Density-matrix conditions for a C₁₂H₁₂ non-Kekulé diradical with one square in the Hubbard model

The molecule is C₁₂H₁₂, with the SMILES [CH2]C=CC1=CC(C=CC([CH2])=C)=C1. Its 12 carbons, numbered in that order, have one π orbital each, and the 12 bonds are 1–2–…–10, 4–12, 6–12 and 9–11. The Hamiltonian is H = −t Σ hᵢⱼ + U Σ nᵢ↑nᵢ↓, where hᵢⱼ = Σσ (c†ᵢσ cⱼσ + h.c.) hops along a bond. Here t = 1 and U = 4, so energies are in units of t.

We bound E₀, the lowest energy of this finite lattice model with 12 π electrons and any spin, by minimizing ⟨H⟩ under conditions that every two-electron density matrix obeys. The dual solutions are verified in interval arithmetic.

Bounds are rounded outwards (lower ones down, upper ones up, after a tiny safety margin that can shift even round values). Gaps, gains and their percentages come from the printed numbers.

The Hückel levels are ±2.309, ±1.856, ±1.484, ±0.955, ±0.329 and 0 (twice), so 12 free electrons leave an open shell, with two in the two orbitals at 0. The best determinant found, which breaks spin symmetry with |n↑ − n↓| up to 0.89, gives E₀ ≤ −5.448 and a Lanczos vector of spin 0 over 853,776 determinants gives E₀ ≤ −6.467, a correlation energy of 1.019.

Averaged over spin rotations and the four permutations of the atoms that preserve H, the one- and two-electron density matrices have 2967 distinct entries, which fix ⟨H⟩ and are tied by ⟨Σnᵢ⟩ = 12 and ⟨c†c(Σnᵢ − 12)⟩ = 0. Condition D asks for ⟨A†A⟩ ≥ 0 for every combination A of products cc, which gives blocks of 78 singlet and 66 triplet pairs. Alone, it lets all 66 electron pairs take the ground state of two electrons with the one-body terms divided by 11. That energy is at least −0.3813 for a singlet and −0.3787 for a triplet, so E₀ ≥ 66×(−0.3813) = −25.1658. This puts 9.32 electrons in one orbital.

Q does the same for c†c†, and G for c†c less a constant, with 144 charge and 144 spin operators. T1 and T2 ask for ⟨A†A + AA†⟩ ≥ 0 with A made of ccc or of c†cc, in which three-electron terms cancel. Here their terms lie on at most two atoms or on one of the 15 connected triples. Symmetry splits the blocks further.

conditions | largest block | seconds | E₀ ≥ | gap/correlation energy
DQ | 57 | 10 | −9.654 | 313%
DG | 102 | 26 | −7.038 | 56%
DQG | 102 | 29 | −6.962 | 49%
DQG + T1 | 111 | 41 | −6.803 | 33%
DQG + T2 terms within a bond | 102 | 34 | −6.962 | 49%
DQG + T2 terms on any two atoms | 286 | 53 | −6.756 | 28%
DQG + T1 + T2 | 343 | 76 | −6.661 | 19%

The optima found violate the missing conditions by these lowest eigenvalues, for A with a unit vector of coefficients over distinct products of spin orbitals.

optimum | Q (singlet, triplet) | G (charge, spin) | T1 (spin ½, 3/2) | T2 (spin ½, 3/2)
D | −4.8, −4.8 | −22, −47 | −3.6, −2.3 | −20, −19
DQ | imposed | −0.92, −0.78 | −0.12, −0.065 | −0.87, −0.75
DG | −0.078, −0.012 | imposed | −0.054, −0.031 | −0.077, −0.037
DQG | imposed | imposed | −0.019, −0.029 | −0.040, −0.042
DQG + T1 | imposed | imposed | imposed | −0.061, −0.031

A most violated T2 operator at the DQG optimum has 0%, 32% and 68% of its weight on one, two and three atoms. Of the 0.301 that T1 and T2 gain together, T1 alone brings 53% and T2 within bonds 0%. Taking one block out of DQG lowers its unrounded bound by 0.411 for G's spin block, 0.176 for G's charge block, 0.070 for D's singlets and 0.070 for Q's singlets, and by under 0.001 for D's triplets or Q's triplets. Some of the uncertified optimal moments compare with the symmetry-averaged trial state's as follows.

moment | DQ | DQG | all five | trial state
⟨n₁↑n₁↓⟩ | 0.043 | 0.064 | 0.069 | 0.070
⟨n₂↑n₂↓⟩ | 0.053 | 0.096 | 0.100 | 0.100
⟨n₃↑n₃↓⟩ | 0.049 | 0.086 | 0.093 | 0.095
⟨n₄↑n₄↓⟩ | 0.055 | 0.104 | 0.110 | 0.113
⟨n₅↑n₅↓⟩ | 0.039 | 0.068 | 0.072 | 0.076
⟨h₁₂⟩ | 1.494 | 1.186 | 1.205 | 1.241
⟨h₂₃⟩ | 0.832 | 0.889 | 0.854 | 0.798
⟨h₃₄⟩ | 1.224 | 1.012 | 1.023 | 1.044
⟨h₄₅⟩ | 0.708 | 0.748 | 0.735 | 0.702
⟨h₅₆⟩ | 0.914 | 0.797 | 0.808 | 0.825
⟨S₁·S₂⟩ | −1.336 | −0.498 | −0.480 | −0.506
⟨S₂·S₃⟩ | −0.487 | −0.276 | −0.257 | −0.222
⟨S₃·S₄⟩ | −0.980 | −0.348 | −0.344 | −0.357
⟨S₄·S₅⟩ | −0.377 | −0.225 | −0.239 | −0.224
natural occupation 5 | 1.736 | 1.409 | 1.411 | 1.426
natural occupation 6 | 1.000 | 1.000 | 1.000 | 1.000
natural occupation 7 | 1.000 | 1.000 | 1.000 | 1.000
natural occupation 8 | 0.264 | 0.591 | 0.589 | 0.574

As U varies, the first three rungs give these lower bounds.

U | best determinant | trial spin | E₀ ≤ | DQ | DG | DQG | last gap/correlation energy
−4 | −29.448 | 0 | −30.467 | −264.001 | −31.095 | −30.963 | 49%
1 | −11.153 | 0 | −11.356 | −12.104 | −11.443 | −11.426 | 34%
2 | −8.685 | 0 | −9.309 | −11.053 | −9.577 | −9.530 | 35%
4 | −5.448 | 0 | −6.467 | −9.654 | −7.038 | −6.962 | 49%
8 | −2.926 | 0 | −3.775 | −7.960 | −4.449 | −4.392 | 73%
16 | −1.490 | 0 | −1.992 | −6.104 | −2.507 | −2.484 | 98%